20 particles with the Yukawa repulsion exp(−5r)/r in a periodic 3D cell

20 identical classical particles lie in a periodic cell of volume 20, which is a 1 : 1 : 2 box. They and their images interact by v(r) = exp(−5r)/r. Enclose e₀, the least value of the energy per particle e.

Bounds are rounded outwards (lower ones down, upper ones up). Gaps come from the printed bounds.

The edges are 2.154, 2.154, 4.309, and the wave exp(2πik·x) with indices (n₁ n₂ n₃) has k² = q/18.566, where q = 4n₁² + 4n₂² + n₃². Take Ewald's split v = s + w with s = ∫ exp(−τr²) exp(−6.25/τ) dτ/√(πτ) over τ > π, and let a hat denote the Fourier transform. Then e = b + ½ Σ s(r) + ½ Σ m ŵ(k). The first sum is over a particle's partners and images, averaged over particles, and the second over k ≠ 0, with m = |Σ exp(2πik·x)|²/400. The constant is b = [ŵ(0) − w(0)]/2 = 0.0127881. Both sums are nonnegative, so e₀ ≥ 0.01278.

A Bravais lattice fits if its reciprocal basis has integer indices with determinant ±20. The best found are:
basis | q | first three r (partners) | ½ Σ s | ½ Σ m ŵ | e, at most
(2 0 −2) (1 2 1) (0 0 5) | 20, 21, 25 | 1.055 (2), 1.077 (2), 1.083 (2) | 0.0055387 | 0.0027890 | 0.021116
(2 0 2) (0 2 2) (0 0 5) | 20, 20, 25 | 1.055 (2), 1.077 (4), 1.16 (4) | 0.005638 | 0.002842 | 0.021269
(1 2 0) (2 0 −2) (2 0 3) | 20, 20, 25 | 0.987 (2), 1.077 (2), 1.125 (2) | 0.006093 | 0.002920 | 0.02181
(2 0 −1) (1 2 2) (1 −2 2) | 17, 24, 24 | 1.039 (4), 1.077 (2), 1.204 (4) | 0.00610 | 0.00306 | 0.02195
The best of 304 numerical descents is lower by 5.1×10⁻⁵. A particle's nearest partners average 0.4 at 1.05, 5.2 at 1.08–1.09, 1.6 at 1.10, 0.8 at 1.13 and 4 at 1.20, and its verified energy gives e₀ ≤ 0.021065.

Following Delsarte and Yudin, move a function g(x) = Σ g_k cos(2πk·x)/20 from the first sum to the second. Both stay nonnegative if g lies below s summed over images and g_k ≥ −ŵ(k), and the bound rises by [g₀ − g(0)]/2. Linear programs find g, and Taylor bounds on boxes prove the inequality. Gaps are relative to the 0.00828 between b and the upper bound. Unused waves have g_k = 0, so their ½ Σ m ŵ is dropped, which is listed for the best trial on the same scale. The relaxed (dual) optimum can give an unused wave an impossible m ≤ −0.002, and the first with k² < 5.5 is named.
q up to | waves | lower bound | gap | dropped | violated | seconds
5 | 16 | 0.01386 | 87% | 34% | m(1 0 2) = −0.44 | 0.2
13 | 54 | 0.01725 | 46% | 34% | m(1 1 3) = −0.16 | 0.3
21 | 116 | 0.01828 | 34% | 16% | m(1 1 5) = −0.011 | 0.7
45 | 344 | 0.020469 | 7.2% | under 0.1% | m(2 2 4) = −0.10 | 1.0
68 | 592 | 0.020607 | 5.5% | under 0.1% | m(1 1 8) = −0.049 | 3.9
89 | 926 | 0.020615 | 5.4% | under 0.1% | m(4 3 0) = −0.024 | 3.4
So 0.020615 ≤ e₀ ≤ 0.021065.

Some waves of the best certificate, with m averaged over those related by symmetry (uncertified; 0 means zero within the solvers' tolerance):
indices | number | q | k | ŵ | ŵ + g_k | m, relaxed | m, trial
(0 0 1) | 2 | 1 | 0.232 | 0.0535 | 0.0732 | 0 | 5×10⁻⁸
(0 0 2) | 2 | 4 | 0.464 | 0.0261 | 0.0355 | 0 | 3×10⁻⁸
(1 0 0) | 4 | 4 | 0.464 | 0.0261 | 0.0358 | 0 | 0
(0 0 3) | 2 | 9 | 0.696 | 0.00849 | 0.0102 | 0 | 7×10⁻⁸
(1 1 2) | 8 | 12 | 0.804 | 0.00447 | 0.00436 | 0 | 0
(1 0 3) | 8 | 13 | 0.837 | 0.00362 | 0.00310 | 0 | 0
(0 0 4) | 2 | 16 | 0.928 | 0.00194 | 0.00066 | 0 | 8×10⁻⁷
(2 0 0) | 4 | 16 | 0.928 | 0.00194 | 0.000828 | 0 | 0.0074
(1 1 3) | 8 | 17 | 0.957 | 0.00158 | 0.00059 | 0 | 0
(2 0 1) | 8 | 17 | 0.957 | 0.00158 | 0.00065 | 0 | 0.016
(1 0 4) | 8 | 20 | 1.038 | 0.000863 | 0 | 0.042 | 0
(2 0 2) | 8 | 20 | 1.038 | 0.000863 | 0 | 0.11 | 0.23
(2 1 0) | 8 | 20 | 1.038 | 0.000863 | 0 | 0.012 | 0.026
(2 1 1) | 16 | 21 | 1.064 | 0.000706 | 0 | 0.089 | 0.078
(1 1 4) | 8 | 24 | 1.137 | 0.000390 | 0 | 0.095 | 0
(2 1 2) | 16 | 24 | 1.137 | 0.000390 | 0 | 0.21 | 0.16
(0 0 5) | 2 | 25 | 1.160 | 0.000320 | 0 | 0.53 | 1
(2 0 3) | 8 | 25 | 1.160 | 0.000320 | 0 | 0.32 | 0.23
(1 0 5) | 8 | 29 | 1.250 | 0.000147 | 0 | 0.10 | 0
(2 1 3) | 16 | 29 | 1.250 | 0.000147 | 0 | 0.076 | 0.16
Over all waves, and from unrounded values, the trial's ½ Σ (ŵ + g_k) m is 33% of the gap, with 9% from (2 0 1), and its pairs' s − g is the rest.

The infinite fcc crystal has e = 0.020628. That lies within the enclosure, so no frustration is proved.